Spectral gap of a quantum graph with nine vertices and twelve wires

The wires are AB, AC, AD, AF, BC, BE, CG, DG, DH, EF, EI, FG of length 1. The Hamiltonian is −d²/dx², with ψ continuous and outgoing slopes that add up to zero at each vertex, so λ₁ = 0. Bound the gap λ₂. Does deleting a wire raise it or lower it?

Bounds are rounded outwards (lower ones down, upper ones up). Percentages and ratios come from the printed bounds.

Cutting DH or EI disconnects the graph, so rearrangement compares it only with an interval of the same length 12 (Nicaise): λ₂ ≥ π²/144 ≥ 0.0685.

From above, take ψ linear on each wire, with A = −1, B = 3, C = −1, D = −7, E = 8, F = 2, G = −3, H = −10, I = 11.

wire | ℓ | ∫ψ′² | ∫ψ | ∫ψ²
AB | 1 | 16 | 1 | 7/3
AC | 1 | 0 | −1 | 1
AD | 1 | 36 | −4 | 19
AF | 1 | 9 | 1/2 | 1
BC | 1 | 16 | 1 | 7/3
BE | 1 | 25 | 11/2 | 97/3
CG | 1 | 4 | −2 | 13/3
DG | 1 | 16 | −5 | 79/3
DH | 1 | 9 | −17/2 | 73
EF | 1 | 36 | 5 | 28
EI | 1 | 9 | 19/2 | 91
FG | 1 | 25 | −1/2 | 7/3
all | 12 | 201 | 3/2 | 283

With its mean removed, λ₂ ≤ 201/(283 − (3/2)²/12) = 3216/4525 ≤ 0.7108.

On all such functions, ∫ψ′² − 0.69∫ψ² has the diagonal (3.08, 2.31, 2.31, 2.31, 2.31, 2.31, 2.31, 0.77, 0.77) and the off-diagonals −1.115 for ℓ = 1. Of its pivots 3.08, 1.91, 0.697, 1.07, −0.739, 17.5, 4.65, 0.341, 0.038, one is negative, so these functions' gap exceeds 0.69. The rest of a general ψ vanishes at the vertices, adds its energy without a cross term, and costs at least π². By Cauchy–Schwarz, 1/λ₂ ≤ 1/0.69 + 1/π², so λ₂ ≥ 0.6449. Dividing the wires into equal elements, the same two arguments give:

length | nodes | lower | upper | width/upper | time
1 | 9 | 0.660 | 0.708 | 6.8% | 1 ms
1/2 | 21 | 0.667 | 0.679 | 1.8% | 1 ms
1/4 | 45 | 0.6687 | 0.6717 | 0.45% | 3 ms
1/8 | 93 | 0.66917 | 0.66989 | 0.11% | 5 ms

On a wire of length ℓ, a solution of energy k² is fixed by its end values, which allows an exact count. The number of levels below k² is Σ⌊kℓ/π⌋ plus the number of negative Gaussian pivots of the vertex matrix with diagonal Σ cot kℓ and off-diagonals −1/sin kℓ.

Here every kℓ is below π, so only the pivots count.

k | pivots, A to I | count
0.8181 | 3.75, 2.31, 0.792, 1.16, −1.68, 14.7, 5.43, 0.396, 5.0×10⁻⁵ | 1
0.81812 | 3.75, 2.31, 0.792, 1.16, −1.68, 14.7, 5.43, 0.396, −5.0×10⁻⁵ | 2

The count alone gives 0.669287 ≤ λ₂ ≤ 0.669321, and its lower bound is 9.8 times the first one.

Deleting a wire removes both a connection and some length. The same count is repeated for each wire that lies on a loop.

deleted | trial ψ at its vertices | new λ₂ ≥ | new λ₂ ≤ | change of midpoint
AD | −1, −7 | 0.43369 | 0.43370 | −35%
EF | 8, 2 | 0.42616 | 0.42617 | −36%
BE | 3, 8 | 0.45653 | 0.45654 | −32%
FG | 2, −3 | 0.52020 | 0.52021 | −22%
AB | −1, 3 | 0.57341 | 0.57342 | −14%
BC | 3, −1 | 0.58375 | 0.58376 | −13%
DG | −7, −3 | 0.52607 | 0.52609 | −21%
AF | −1, 2 | 0.60294 | 0.60295 | −9.9%
CG | −1, −3 | 0.61581 | 0.61582 | −8.0%
AC | −1, −1 | 0.66849 | 0.66850 | −0.12%

Among these, the largest fall is 36%, for EF.